A two-electron ZnSe quantum dot in a magnetic field

Two electrons move in a continuous plane with ħω₀ = 5 meV of parabolic confinement and a perpendicular field of 20 T. ZnSe is modelled by one band with m* = 0.16, dielectric constant 9 and |g*| = 1.1, taking 1 hartree = 27211.4 meV and μ_B = 0.057884 meV/T as exact. Is the ground state a singlet or a triplet?

Bounds on ε, on energies and on the fields at which levels change order are rounded outwards (lower ones down, upper ones up). Percentages come from the printed bounds.

In meV, ½ħω_c = 0.057884 × 20/0.16 = 7.23550, ħω = √(5² + 7.23550²) = 8.79502, and the effective hartree is 27211.4 × 0.16/9² = 53.7509. So the relative motion is p² + r²/4 + λ/r with λ = √(53.7509/8.79502) = 2.47215. If λ/r raises its lowest level of angular momentum m by ε, the energy is 8.79502(2 + m + ε) − 7.23550m, less 1.1 × 0.057884 × 20 = 1.2734 for the triplets of odd m. Only m ≥ 0 can win.

In the free state, Bazley gives ε ≥ min(λ/⟨r⟩, 2), and first order ε ≤ λ⟨r⟩/(2m + 1). The tangent 1/r ≥ 3/2a − r²/2a³ leaves an oscillator.
m | ⟨r⟩ | Bazley | a | tangent | first order
0 | √(π/2) | 1.972 | 1.9 | 1.9517 + 1(√0.2792 − 1), so 1.480 | 3.099
1 | (3/2)√(π/2) | 1.314 | 2.3 | 1.6123 + 2(√0.5936 − 1), so 1.153 | 1.550
2 | (15/8)√(π/2) | 1.051 | 2.6 | 1.4262 + 3(√0.7187 − 1), so 0.969 | 1.162
3 | (35/16)√(π/2) | 0.901 | 3 | 1.2361 + 4(√0.8169 − 1), so 0.851 | 0.969
4 | (315/128)√(π/2) | 0.801 | 3.3 | 1.12370 + 5(√0.86242 − 1), so 0.767 | 0.848

Now let f be that state times n powers of r. Rayleigh–Ritz gives upper bounds, and the inner projection λ/r ≥ λ|g⟩⟨g|r|g⟩⁻¹⟨g|, on the functions g = (free Hamiltonian − energy)f, gives lower ones.
m | at λ = 0 | simple bounds | n = 8
0 | 17.590 | [34.933, 44.846] | [35.29947, 35.29948]
1 | 17.876 | [29.432, 31.509] | [30.05399, 30.05400]
2 | 20.709 | [29.952, 30.929] | [30.38539, 30.38540]
3 | 20.995 | [28.919, 29.518] | [29.23145, 29.23146]
4 | 23.828 | [30.872, 31.287] | [31.10999, 31.11000]
The tangent at a = 3.6 puts m = 5 above 30.299 even with the Zeeman term, and rises by about 1.1 for each further m. So the ground state is the m = 3 triplet, with the m = 2 singlet 1.15393 to 1.15395 meV higher. Of the listed m, the simple bounds would leave m = 1 and 3 open.

The first five m have these energies at other fields, where a higher m may lie lower.
B (T) | ħω | λ | m = 0 | m = 1 | m = 2 | m = 3 | m = 4
0 | √(25 + 0²) = 5.000 | 3.279 | [22.356, 22.357] | [23.907, 23.908] | [27.178, 27.179] | [31.146, 31.147] | [35.451, 35.452]
5 | √(25 + 1.808875²) = 5.317145 | 3.179 | [23.487, 23.488] | [23.042, 23.043] | [25.068, 25.069] | [27.187, 27.188] | [30.293, 30.294]
10 | √(25 + 3.618²) = 6.172 | 2.951 | [26.481, 26.482] | [24.275, 24.276] | [25.478, 25.479] | [26.225, 26.226] | [28.632, 28.633]
30 | √(25 + 10.85²) = 11.95 | 2.121 | [45.381, 45.382] | [37.481, 37.482] | [37.453, 37.454] | [34.922, 34.923] | [36.799, 36.800]
40 | √(25 + 14.47²) = 15.31 | 1.874 | [55.700, 55.701] | [45.376, 45.377] | [45.227, 45.228] | [41.544, 41.545] | [43.638, 43.639]
60 | √(25 + 21.707²) = 22.275 | 1.553 | [76.168, 76.169] | [61.430, 61.431] | [61.386, 61.387] | [55.701, 55.702] | [58.509, 58.510]

These selected pairs of levels provably change order:
m | n | between (T) | width/upper end | time
0 and 1 | 2 | 2.75 and 9.11 | 70% | 0.45 s
0 and 1 | 3 | 3.822 and 3.836 | 0.36% | 0.30 s
0 and 1 | 4 | 3.82749 and 3.82757 | 0.0021% | 0.23 s
0 and 1 | 6 | 3.82751 and 3.82752 | 0.00026% | 0.22 s
1 and 3 | 8 | 16.41917 and 16.41918 | 6.1×10⁻⁵% | 0.29 s
1 and 2 | 8 | 28.76009 and 28.76010 | 3.5×10⁻⁵% | 0.33 s